Local energies for hard-core bosons on a Möbius ladder of four rungs

The bonds ⟨ij⟩ are 1–2, 1–5, 1–8, 2–3, 2–6, 3–4, 3–7, 4–5, 4–8, 5–6, 6–7, 7–8. N bosons, at most one to a site, have H = Σ [V nᵢnⱼ − t(bᵢ†bⱼ + bⱼ†bᵢ)]. Enclose the lowest eigenvalue E₀ for
  (a) N = 5; t = 3; V = 8
  (b) N = 5; t = 2; V = −1 on 1–5, 2–6, 3–7, 4–8 and 4 elsewhere
  (c) N = 5; t = 1; V = 6

Bounds are rounded outwards (lower ones down, upper ones up). Percentages come from the rounded numbers as printed.

(a) No off-diagonal element is positive, so by Perron–Frobenius some ground state is nonnegative and has every symmetry. Up to the site permutations (1 2 3 4 5 6 7 8) and (1 3)(4 8)(5 7), the amplitudes (with their weights) are ψ₁ on 11111000 (8), ψ₂ on 11110100 (16), ψ₃ on 11101100 (16), ψ₄ on 11101010 (8), ψ₅ on 11011010 (8). The weight w counts the configurations that share an amplitude. H is symmetric for the squared norm Σ wψ², and ⟨H⟩ = Σ wψ(Hψ)/Σ wψ². On the amplitudes, H acts as
  (Hψ)₁ = 40ψ₁ − 12ψ₂ − 3ψ₅
  (Hψ)₂ = −6ψ₁ + 26ψ₂ − 3ψ₃ − 3ψ₄ − 3ψ₅
  (Hψ)₃ = −3ψ₂ + 34ψ₃ − 3ψ₄ − 3ψ₅
  (Hψ)₄ = −6ψ₂ − 6ψ₃ + 29ψ₄ − 6ψ₅
  (Hψ)₅ = −3ψ₁ − 6ψ₂ − 6ψ₃ − 6ψ₄ + 18ψ₅
The row sums are 25, 11, 25, 11, −3, so E₀ ≥ −3 (Gershgorin).

For any positive ψ, the lowest level is a weighted average of the entry-by-entry ratios Hψ/ψ, as the overlap of ψ with that nonnegative ground state shows. So the least ratio is a lower bound (Barta), while ⟨H⟩ is an upper bound. ψ = (2, 2, 1, 2, 4) gives Hψ = (44, 19, 10, 16, 36), with ratios 22, 9.5, 10, 8, 9. The least gives E₀ ≥ 8, and ⟨H⟩ = (704 + 608 + 160 + 256 + 1152)/(32 + 64 + 16 + 32 + 128) = 180/17 ≤ 10.5883.

ψ = (6, 9, 5, 11, 20) gives Hψ = (72, 90, 50, 115, 192), with ratios of about 12, 10, 10, 10.45, 9.6. The least gives E₀ ≥ 48/5 = 9.6, and ⟨H⟩ = (3456 + 12960 + 4000 + 10120 + 30720)/(288 + 1296 + 400 + 968 + 3200) = 7657/769 ≤ 9.9571.

ψ = (19, 30, 17, 37, 69) gives Hψ = (193, 297, 170, 377, 681), with ratios of about 10.16, 9.9, 10, 10.19, 9.87. The least gives E₀ ≥ 227/23 ≥ 9.8695, and ⟨H⟩ = (29336 + 142560 + 46240 + 111592 + 375912)/(2888 + 14400 + 4624 + 10952 + 38088) ≤ 9.9454.

Hence 9.8695 ≤ E₀ ≤ 9.9454, a gap of 0.54% of the trial energy's depth below the best unsymmetrized configuration (at 24). Numerically (uncertified) E₀ ≈ 9.9447, so the lower bound has over 99% of the slack.

(b) Now
  (Hψ)₁ = 15ψ₁ − 8ψ₂ − 2ψ₅
  (Hψ)₂ = −4ψ₁ + 7ψ₂ − 2ψ₃ − 2ψ₄ − 2ψ₅
  (Hψ)₃ = −2ψ₂ + 6ψ₃ − 2ψ₄ − 2ψ₅
  (Hψ)₄ = −4ψ₂ − 4ψ₃ + 4ψ₄ − 4ψ₅
  (Hψ)₅ = −2ψ₁ − 4ψ₂ − 4ψ₃ − 4ψ₄ + 3ψ₅
The row sums are 5, −3, 0, −8, −11, so E₀ ≥ −11.

ψ = (2, 3, 3, 5, 6) gives Hψ = (−6, −15, −10, −28, −30), with ratios of about −3, −5, −3.33, −5.6, −5. The least gives E₀ ≥ −28/5 = −5.6, and ⟨H⟩ = (−96 − 720 − 480 − 1120 − 1440)/(32 + 144 + 144 + 200 + 288) = −482/101 ≤ −4.7722.

ψ = (5, 8, 7, 14, 16) gives Hψ = (−21, −38, −34, −68, −78), with ratios of about −4.2, −4.75, −4.86, −4.86, −4.875. The least gives E₀ ≥ −39/8 = −4.875, and ⟨H⟩ = (−840 − 4864 − 3808 − 7616 − 9984)/(200 + 1024 + 784 + 1568 + 2048) = −3389/703 ≤ −4.8207.

ψ = (22, 36, 32, 64, 73) gives Hψ = (−104, −174, −154, −308, −353), with ratios of about −4.73, −4.83, −4.81, −4.81, −4.84. The least gives E₀ ≥ −353/73 ≥ −4.8357, and ⟨H⟩ = (−18304 − 100224 − 78848 − 157696 − 206152)/(3872 + 20736 + 16384 + 32768 + 42632) ≤ −4.8218.

Hence −4.8357 ≤ E₀ ≤ −4.8218, a gap of 0.13% of the trial energy's depth below the best unsymmetrized configuration (at 6). Numerically E₀ ≈ −4.8219, so the lower bound has over 99% of the slack.

(c) Now
  (Hψ)₁ = 30ψ₁ − 4ψ₂ − ψ₅
  (Hψ)₂ = −2ψ₁ + 22ψ₂ − ψ₃ − ψ₄ − ψ₅
  (Hψ)₃ = −ψ₂ + 28ψ₃ − ψ₄ − ψ₅
  (Hψ)₄ = −2ψ₂ − 2ψ₃ + 23ψ₄ − 2ψ₅
  (Hψ)₅ = −ψ₁ − 2ψ₂ − 2ψ₃ − 2ψ₄ + 16ψ₅
The row sums are 25, 17, 25, 17, 9, so E₀ ≥ 9.

ψ = (1, 2, 1, 2, 6) gives Hψ = (16, 33, 18, 28, 85), with ratios of about 16, 16.5, 18, 14, 14.17. The least gives E₀ ≥ 14, and ⟨H⟩ = (128 + 1056 + 288 + 448 + 4080)/(8 + 64 + 16 + 32 + 288) = 250/17 ≤ 14.7059.

ψ = (2, 4, 2, 5, 15) gives Hψ = (29, 62, 32, 73, 216), with ratios 14.5, 15.5, 16, 14.6, 14.4. The least gives E₀ ≥ 72/5 = 14.4, and ⟨H⟩ = (464 + 3968 + 1024 + 2920 + 25920)/(32 + 256 + 64 + 200 + 1800) = 1429/98 ≤ 14.5817.

ψ = (10, 18, 9, 25, 78) gives Hψ = (150, 264, 131, 365, 1134), with ratios of about 15, 14.67, 14.56, 14.6, 14.54. The least gives E₀ ≥ 189/13 ≥ 14.5384, and ⟨H⟩ = (12000 + 76032 + 18864 + 73000 + 707616)/(800 + 5184 + 1296 + 5000 + 48672) ≤ 14.5609.

Hence 14.5384 ≤ E₀ ≤ 14.5609, a gap of 0.65% of the trial energy's depth below the best unsymmetrized configuration (at 18). Numerically E₀ ≈ 14.5604, so the lower bound has 98% of the slack.